Li₂⁵⁺ along a magnetic field of 2.4e8 T

Nuclei of charges 3 and 3 are fixed on the z axis at −0.1 and 0.1, at distances r₁ and r₂ from the electron. In atomic units the nonrelativistic electron has H = ½(p + A)² − 500 − 3/r₁ − 3/r₂, with A = 500(−y, x, 0), so B = 1000, and the lowest Landau level is at 0. In the 3D continuum, enclose E, the lowest level with L_z = −2.

Bounds, including those on constants and percentages, are rounded outwards (lower ones down, upper ones up), as are the least and greatest depths. Gaps and percentages come from the printed numbers.

A share 0.051 of p²/2 holds the united charge's level n = 3 at −2/0.051, and lowers the Landau level by 1500(1 − √0.949) ≈ 38.75, so E ≥ −78.0.

The Landau level n costs 1000n. Let Vₙ(z) be the attraction's element between levels 0 and n. A unit charge at the origin has V₀ = √500·[(3 − 4ζ² + 4ζ⁴)g + 6ζ − 4ζ³]/8, with ζ = √500·|z| and g = √π exp(ζ²) erfc ζ. That peaks at (3/8)√(500π) ≤ 14.87, where (Vₙ/V₀)² = 1/12, 3/128 and 5/512 for n = 1, 2, 3, and falls as 1/|z| − 0.003/|z|³. On n ≥ 1, a computed matrix norm gives 1/r ≤ 0.53n√B, so the attraction uses at most 6·0.53/√1000 ≤ 0.11 of those levels' cost. Completing the square on them puts E between the lowest levels of the 1D wells V₀ (of all the nuclei) and
  W = V₀ + Y/0.89,  Y = Σ Vₙχₙ over all n ≥ 1.
Freezing z gives χₙ = Vₙ/(1000n), and Schur's test allows the smoothed χₙ = (1000n + ½p_z²)⁻¹Vₙ. The table's Y is summed from unrounded Vₙ.
z | axial attraction | V₀ | V₁ | V₂ | frozen Y | smoothed Y
0 | 60.0 | 48.2 | 4.68 | 0.95 | 0.022 | 0.027
0.1 | ∞ | 58.6 | 13.4 | 6.9 | 0.21 | 0.18
0.12 | 164 | 55.0 | 11.3 | 5.2 | 0.15 | 0.13
0.14 | 87.5 | 49.0 | 7.97 | 3.0 | 0.069 | 0.070
0.18 | 48.2 | 38.0 | 3.63 | 0.87 | 0.014 | 0.016
0.26 | 27.1 | 25.1 | 0.966 | 0.10 | 9.4e-4 | 0.0011
0.5 | 12.5 | 12.3 | 0.0988 | 0.0021 | 9.8e-6 | 1.0e-5
1.7 | 3.54 | 3.54 | 0.00215 | 3.2e-6 | 4.6e-9 | 4.6e-9

The nodes of u″ = −q²u, q² = 2(depth + ε), count the levels below ε. Take ε = −43.2 with the frozen W's greatest depth in each step, and ε = −38.3 with V₀'s least. Start from u′(0) = 0, by symmetry, and carry q and u′/u unrounded.
z | greatest | q | final u′/u | least | q | final u′/u
0 to 0.04 | 51 | 3.95 | −0.629 | 48.1 | 4.43 | −0.792
0.04 to 0.06 | 54.2 | 4.69 | −1.08 | 50.8 | 5.00 | −1.31
0.06 to 0.08 | 57.7 | 5.39 | −1.70 | 54 | 5.60 | −2.00
0.08 to 0.11 | 59 | 5.62 | −2.81 | 57.3 | 6.16 | −3.35
0.11 to 0.13 | 57.6 | 5.37 | −3.59 | 52 | 5.23 | −4.19
0.13 to 0.15 | 52.3 | 4.27 | −4.26 | 45.9 | 3.90 | −4.90
0.15 to 0.17 | 46.1 | 2.41 | −4.78 | 40.4 | 2.05 | −5.53
0.17 to 0.2 | 40.5 | 2.32i | −5.39 | 33.7 | 3.03i | −6.30
0.2 to 0.24 | 33.8 | 4.34i | −5.91 | 27.4 | 4.67i | −7.23
0.24 to 0.3 | 27.6 | 5.59i | −6.23 | 21.3 | 5.83i | −9.05
Beyond 0.3 the depths 21.4 and 0 add a node if u′/u < −6.60 and −8.75. With 0 and 1 nodes in z > 0, −43.2 ≤ E ≤ −38.3.

With fine steps, and χ₁ to χ_N smoothed and used in the trial f(z)(|0⟩ + Σχₙ|n⟩):
N | lower | upper | gap/binding | seconds
0 | −40.901 | −40.818 | 0.20% | 0.5
1 | −40.897 | −40.874 | 0.056% | 0.4
3 | −40.896 | −40.881 | 0.037% | 0.4
10 | −40.896 | −40.882 | 0.034% | 0.5
40 | −40.896 | −40.882 | 0.034% | 0.5
Relative gaps use the electron's binding energy at the best upper bound, 40.882, or about 1110 eV. The adiabatic approximation, which keeps V₀ alone, has its level between −40.820 and −40.818. So the fine steps account for a gap of at most 0.0049%, and that approximation misses between 0.15% and 0.20% of the binding. The binding energy is overstated 1.91 times by the shared kinetic energy.

The adiabatic state has ⟨V₀⟩ ≈ 47.2 and √⟨z²⟩ ≈ 0.142 (uncertified), and rms distance from the axis √(6/1000) ≈ 0.0775.

At spacing R the nuclei repel with 9/R:
R | E from | to | total from | to
0.05 | −48.04 | −48.00 | 131.96 | 132.00
0.1 | −46.06 | −46.03 | 43.94 | 43.97
0.15 | −43.53 | −43.50 | 16.47 | 16.50
0.2 | −40.90 | −40.88 | 4.10 | 4.12
0.3 | −36.17 | −36.15 | −6.17 | −6.15
0.4 | −32.47 | −32.45 | −9.97 | −9.95
0.8 | −25.16 | −25.14 | −13.91 | −13.89
These points don't bracket a minimum. A lone Li²⁺ with L_z = −2 has its lowest level between −20.47 and −20.45, below every total here.